Can H₆⁵⁺ as a piece of the square lattice hold together at any size?

Nuclei 1–6, each of charge 1, are fixed in the xy plane at (0,0), (0,1), (1,1), (2,1), (3,0) and (3,1), in units of a. An electron in ℝ³, at distances r₁, …, r₆ from them, has H = −½Δ − 1/r₁ − … − 1/r₆ in atomic units. Does its ground energy E(a), plus the nuclear repulsion, ever fall below hydrogen's −0.5? If the charges are multiplied by t, below which t* does some size fall under the scaled atom's −0.5t²?

Bounds are rounded outwards (lower ones down, upper ones up), with coefficients of −1/a² rounded up and sizes after "up to" rounded down. The gap comes from the printed bounds.

The point group C₂v makes the sites within {1,5}, {2,6} and {3,4} equivalent. The repulsion is u/a with u = 5/1 + 2/1.41 + 2/2 + 2/2.24 + 2/3 + 2/3.16, which with exact distances is between 9.6 and 9.61. So H₆⁵⁺ can be bound only where B = a(−0.5 − E) exceeds u.

Large a. For any vector field F, ‖∇ψ + Fψ‖² ≥ 0 shows that E is above the least value of W = potential + ½div F − ½F². Take F radial, of size Z(1 − r²/(0.5a)²), within 0.5a of each nucleus Z, and zero elsewhere. There the other charges Z′, at distances xa, attract by at most Φ/a + Gr/a², with Φ = Σ Z′/x and G = Σ Z′/(x(x − 0.5)). So W ≥ −Z²/2 − Φ/a − Gr/a² + (Z²r²/2 − 2Zr)/(0.5a)². Minimizing over r leaves −Z²/2 − Φ/a − (2 + 0.25G/Z)²/(0.5a²). Outside, W is harmonic, and it jumps up on leaving a sphere, so it is no lower. With exact distances and Φ and G rounded up, E is above the least of these:
site 1: Φ = 1/1 + 1/1.41 + 1/2.24 + 1/3 + 1/3.16 ≈ 2.81 and G = 1/(1×0.5) + 1/(1.41×0.914) + 1/(2.24×1.74) + 1/(3×2.5) + 1/(3.16×2.66) ≈ 3.29, giving −0.5 − 2.81/a − 16/a²;
site 2: Φ = 2/1 + 1/2 + 1/3 + 1/3.16 ≈ 3.15 and G = 2/(1×0.5) + 1/(2×1.5) + 1/(3×2.5) + 1/(3.16×2.66) ≈ 4.59, giving −0.5 − 3.15/a − 19.9/a²;
site 3: Φ = 2/1 + 1/1.41 + 1/2 + 1/2.24 ≈ 3.66 and G = 2/(1×0.5) + 1/(1.41×0.914) + 1/(2×1.5) + 1/(2.24×1.74) ≈ 5.37, giving −0.5 − 3.66/a − 22.4/a².

Small a. E rises with a (Lieb–Simon) from the united atom's −18, so B ≤ u up to a = 9.6/17.5 ≥ 0.54. Birman–Schwinger floors carry that on. They keep 3 shells of Sturmians a site, and overstate the attraction by giving all later shells the next one's strength, 1/4:
E(0.54) ≥ −6.26 covers a ≤ 9.6/5.76, so up to 1.6.
E(1.6) ≥ −3.23 covers a ≤ 9.6/2.73, so up to 3.5.
E(3.5) ≥ −2.55 covers a ≤ 9.6/2.05, so up to 4.6.
From 4.6 on, the large-a formula gives B ≤ 8.6 ≤ 9.6. So no size of this H₆⁵⁺ is bound. With 1 and 2 shells the steps only get to 1.6 and 3.1. It takes 3 steps with 3 shells (50 ms) and 2 steps with 4 shells (50 ms).

Charges times t, at size a/t, have t² times the energy and t³ times the repulsion, so t* = sup B/u. (Below it the cluster beats one atom and bare nuclei, though it may still break up in other ways.) The floors below use 12 shells, or where starred Neumann bracketing with a sphere around each nucleus. Between rows E rises, and a²E lies above its chord, being a minimum of functions linear in a. That gives a ceiling on B throughout the stretch from the row before. The last column, from Gaussians, is uncertified.
a | E ≥ | B ≤ | B ≤, throughout | B ≈
0.5 | −6.486 | 3.00 | 3.25 | 2.99
1 | −4.060 | 3.56 | 3.56 | 3.56
1.5 | −3.019 | 3.78 | 3.78 | 3.77
2 | −2.434 | 3.87 | 3.87 | 3.86
2.5 | −2.060 | 3.90 | 3.91 | 3.88
3 | −1.801 | 3.91 | 3.92 | 3.87
4 | −1.471 | 3.89 | 3.93 | 3.82
5 | −1.280 | 3.90 | 3.93 | 3.76
6 | −1.165 | 3.99 | 4.00 | 3.71
8 | −1.049 | 4.40 | 4.40 | 3.67
10 | −0.9993 | 5.00 | 5.00 | 3.66
12 | −0.9509* | 5.42 | 5.42 | 3.66
15 | −0.8423* | 5.14 | 5.42 | 3.65
Beyond 15, the large-a formula gives B ≤ 5.16. At a = 2.5 a Sturmian trial function has E ≤ −2.042, so B reaches 3.85. The ceiling 5.42 comes from 12 ≤ a ≤ 15, where B is really about 3.65, so most of the slack there is in the floors. So 3.85/9.61 ≤ t* ≤ 5.42/9.6, or t* is in [0.400, 0.565], a gap of 41% of the lower end.